Exactly solvable pieces for the SU(3) Heisenberg model on the line graph of the prismatic pentagonal lattice, J = (1, 1/4, 1, 2/3, 1/4)

SU(3) spins, each with three colours, sit on the infinite line graph of the prismatic pentagonal lattice (a site on each of its bonds, with two sites joined if those bonds meet). Its 2D cell has five sites (A, B1, B2, C1, C2), and C1(−1,1) is C1 shifted by (−1,1) cells. Each cell's twelve bonds form five symmetry classes:
class 1, J₁ = 1: B1–C1(−1,1), B1–C2(0,1), B2–C1, B2–C2 (making chains)
class 2, J₂ = 1/4: C1–C2, C1–C2(1,0) (making chains)
class 3, J₃ = 1: A–B1, A–B1(−1,0), A–B2, A–B2(−1,0) (making one-dimensional strands)
class 4, J₄ = 2/3: B1–B2 (making dimers)
class 5, J₅ = 1/4: A–A(1,0) (making chains)
H = Σ J Pᵢⱼ counts each bond once, and Pᵢⱼ swaps two sites' colours. Bound the ground-state energy per site, e.

Decimal bounds are rounded outwards (lower ones down, upper ones up). Gaps and percentages come from the printed numbers.

Let pₖ be the mean of ⟨P⟩ over class k. The classes have 4/5, 2/5, 4/5, 1/5 and 1/5 bonds per site, so e = (4/5)p₁ + (1/10)p₂ + (4/5)p₃ + (2/15)p₄ + (1/20)p₅. An operator inequality on a small piece, averaged over its symmetry copies, constrains p₁, p₂, p₃, p₄ and p₅ in any state. Minimizing e under such constraints gives a lower bound. A piece's sites are numbered as listed. The sum C of all swaps within a set equals Σ (column − row) over the boxes of its Young diagram, which has at most three rows, and subsets' diagrams combine by the Littlewood–Richardson rule. Diagrams are given by row lengths, in the order of the C terms.

Single bonds allow −1 ≤ p₁, p₂, p₃, p₄, p₅ ≤ 1, so e ≥ −113/60, with the optimum p = (−1, −1, −1, −1, −1).

Stars.
(a) On the four-arm star {B1, A, A(1,0), C2(0,1), C1(−1,1)}, P₁₂+P₁₃+P₁₄+P₁₅ = C(1…5) − C(2…5) has minimum −2, at [2,2,1] [2,2] (C = −2, 0) and [3,1,1] [3,1] (C = 0, 2), and next −1, at [4,1] [4] (C = 5, 6). Its bonds 1–4, 1–5 (class 1) and 1–2, 1–3 (class 3) give 2p₁ + 2p₃ ≥ −2, which the last optimum's −4 violates.
(b) The four-arm star {C1, B2, C2, C2(1,0), B1(1,−1)} has the levels of (a). Its bonds 1–2, 1–5 (class 1) and 1–3, 1–4 (class 2) give 2p₁ + 2p₂ ≥ −2, which the last optimum's −4 violates.
(c) On the five-arm star {B1, A, B2, A(1,0), C2(0,1), C1(−1,1)}, P₁₂+P₁₃+P₁₄+P₁₅+P₁₆ = C(1…6) − C(2…6) has minimum −2, at [3,2,1] [3,2] (C = 0, 2) and [4,1,1] [4,1] (C = 3, 5), and next −1, for example at [2³] [2,2,1] (C = −3, −2). Its bonds 1–5, 1–6 (class 1), 1–2, 1–4 (class 3) and 1–3 (class 4) give 2p₁ + 2p₃ + p₄ ≥ −2, which the last optimum's −5 violates.
(d) On the six-arm star {A, B1, B2, A(1,0), A(−1,0), B1(−1,0), B2(−1,0)}, P₁₂+P₁₃+P₁₄+P₁₅+P₁₆+P₁₇ = C(1…7) − C(2…7) has minimum −2, at [3,3,1] [3,3] (C = 1, 3), [4,2,1] [4,2] (C = 3, 5) and [5,1,1] [5,1] (C = 7, 9), and next −1. Its bonds 1–2, 1–3, 1–6, 1–7 (class 3) and 1–4, 1–5 (class 5) give 4p₃ + 2p₅ ≥ −2, which the last optimum's −6 violates.
By (a), (b), (c) and (d), e = (13/60)(2p₁ + 2p₃) + (1/20)(2p₁ + 2p₂) + (2/15)(2p₁ + 2p₃ + p₄) + (1/40)(4p₃ + 2p₅) ≥ −13/30 − 1/10 − 4/15 − 1/20 = −17/20, now at p = (−1, 0, 0, 0, −1).

Simplices gain nothing, as p = (−1, 0, 0, 0, −1) still satisfies all 4 inequalities kept for these pieces, which aren't listed here.

Complete multipartite pieces gain nothing, as p = (−1, 0, 0, 0, −1) still satisfies both inequalities kept for these pieces: 2p₃ + p₄ + p₅ ≥ −2, from equal weights on the square {A, B1, B2, A(1,0)} (opposite corners first); and 4p₃ ≥ −2, from equal weights on the square {A, A(1,0), B1, B2} (opposite corners first).

Pieces with weighted inner bonds.
(e) On the triangle {B1, C2(0,1), C1(−1,1)}, 2(P₁₂+P₁₃) − P₂₃ = 2C(1…3) − 3C(2,3) has minimum −3, at [1³] [1,1] (C = −3, −1) and [2,1] [2] (C = 0, 1), and next 3, for example at [2,1] [1,1] (C = 0, −1). Its bonds 1–2, 1–3 (class 1) and 2–3 (class 2), counted with their weights, give 4p₁ − p₂ ≥ −3, which the last optimum's −4 violates.
(f) On the 7-site piece {A, B1, B2, A(1,0), A(−1,0), B1(−1,0), B2(−1,0)}, 3(P₁₂+P₁₃+P₁₄+P₁₅+P₁₆+P₁₇) + P₂₃+P₂₄+P₃₄+P₅₆+P₅₇+P₆₇ = 3C(1…7) − 3C(2…7) + C(5…7) + C(2…4) has minimum −6, at [3,2,2] [3,2,1] [2,1] [1³] (C = −1, 0, 0, −3), [3,3,1] [3,3] [2,1] [2,1] (C = 1, 3, 0, 0) and [4,2,1] [4,2] [2,1] [2,1] (C = 3, 5, 0, 0), up to swapping like groups of sites, and next −3. Its eight class-3, two class-4 and two class-5 bonds, counted with their weights, give 16p₃ + 2p₄ + 6p₅ ≥ −6, which the last optimum's −6 just meets.
By (a), (b), (c), (e) and (f), e = (13/60)(2p₁ + 2p₃) + (4/75)(2p₁ + 2p₂) + (7/60)(2p₁ + 2p₃ + p₄) + (1/150)(4p₁ − p₂) + (1/120)(16p₃ + 2p₄ + 6p₅) ≥ −13/30 − 8/75 − 7/30 − 1/50 − 1/20 = −253/300, now at p = (−4/5, −1/5, −1/5, 0, −7/15).

Trial states give upper bounds.
A group of n sites, antisymmetrized in n colours, has P = −1 inside. Between groups of n and m sites with s colours in common, ⟨P⟩ = s/(nm).
Colour {A, B1, B2} with 1,2,3, {C1, C2, B1(1,−1)} with 1,2,3, {A(0,1), A(−1,1), B1(−1,1)} with 1,2,3, {B2(0,1), C1(0,1), C2(0,1)} with 1,2,3 and {B2(0,2), C1(0,2), C2(0,2)} with 1,2,3, and repeat by (2,−1) and (1,1). Then p₁ = (5 × (−1) + 7 × 1/3)/12 = −2/9, p₂ = (3 × (−1) + 3 × 1/3)/6 = −1/3, p₃ = (4 × (−1) + 8 × 1/3)/12 = −1/9, p₄ = (−1 + 2 × 1/3)/3 = −1/9 and p₅ = (−1 + 2 × 1/3)/3 = −1/9, so e ≤ −173/540 < −0.3203.
Random colours have e = 113/180, and the trial state gains 128/135 on that.

Each row keeps the pieces above it, except in the last column. Gaps run from the exact fractions above to the −173/540 of the trial state, relative to that gain.
pieces added | inequalities kept for these pieces (the strongest for each left side) | e ≥ | gap | e ≥ from these and single bonds
single bonds | 10 | −1.8834 | 165% | −1.8834
stars | 22 | −0.8500 | 56% | −0.8500
simplices | 4 | −0.8500 | 56% | −1.5167
complete multipartite pieces | 2 | −0.8500 | 56% | −1.4334
pieces with weighted inner bonds | 76 | −0.8434 | 55% | −1.1667
The last column also rests on:
  4p₃ + p₄ + p₅ ≥ −2, from equal weights on the tetrahedron {A, B1, B2, A(1,0)}
  2p₁ + 4p₃ + p₄ ≥ −3, from weights 1 (1–2, 1–3, 1–4, 1–5, 1–6, 4–5, 4–6) on the 6-site piece {B1, C2(0,1), C1(−1,1), B2, A, A(1,0)}
  for simplices, e = (4/5)p₁ + (1/10)p₂ + (4/15)p₃ + (1/12)(−p₅) + (2/15)(4p₃ + p₄ + p₅) ≥ −4/5 − 1/10 − 4/15 − 1/12 − 4/15 = −91/60
  for complete multipartite pieces, e = (4/5)p₁ + (1/10)p₂ + (1/12)p₄ + (1/20)(2p₃ + p₄ + p₅) + (7/40)(4p₃) ≥ −4/5 − 1/10 − 1/12 − 1/10 − 7/20 = −43/30
  for pieces with weighted inner bonds, e = (7/15)p₁ + (1/10)p₂ + (1/20)(−p₄) + (1/6)(2p₁ + 4p₃ + p₄) + (1/120)(16p₃ + 2p₄ + 6p₅) ≥ −7/15 − 1/10 − 1/20 − 1/2 − 1/20 = −7/6
Of the inequalities kept in all rows together, 94 aren't printed above, as no bound in the table needs them.

So −0.8434 ≤ e ≤ −0.3203. The trial state leaves slack 4/3 in (a), 8/9 in (b), 11/9 in (c), 22/9 in (e) and 10/3 in (f). Multiplied by 13/60, 4/75, 7/60, 1/150 and 1/120, that is 55.2%, 9.1%, 27.3%, 3.1% and 5.3% of the gap of 353/675. With e ≤ −173/540, single bonds and the lettered inequalities force −0.800 ≤ p₁ ≤ 0.454; −0.875 ≤ p₃ ≤ 0.654.

Varying J₃ alone also uses:
  2p₁ + p₄ ≥ −2, from equal weights on the three-arm star {B1, B2, C2(0,1), C1(−1,1)}
  4p₃ ≥ −2, from equal weights on the four-arm star {A, B1, B2, B1(−1,0), B2(−1,0)}
  10p₃ + 2p₄ + 6p₅ ≥ −6, from weights 3 (1–2, 1–3, 1–4, 1–5) and 2 (3–4, 3–5, 4–5) on the 5-site piece {A, A(−1,0), B1, B2, A(1,0)}
The bound is then a broken line:
J₃ | optimal p | e ≥
0 to 5/48 | (−4/5, −1/5, 2/25, −2/5, −1) | −229/300 + (8/125)J₃
5/48 to 11/24 | (−4/5, −1/5, 0, −2/5, −13/15) | −227/300
11/24 to 25/24 | (−4/5, −1/5, −1/5, 0, −7/15) | −41/60 − (4/25)J₃
25/24 to 2 | (−1/2, −1/2, −1/2, 0, 1/3) | −13/30 − (2/5)J₃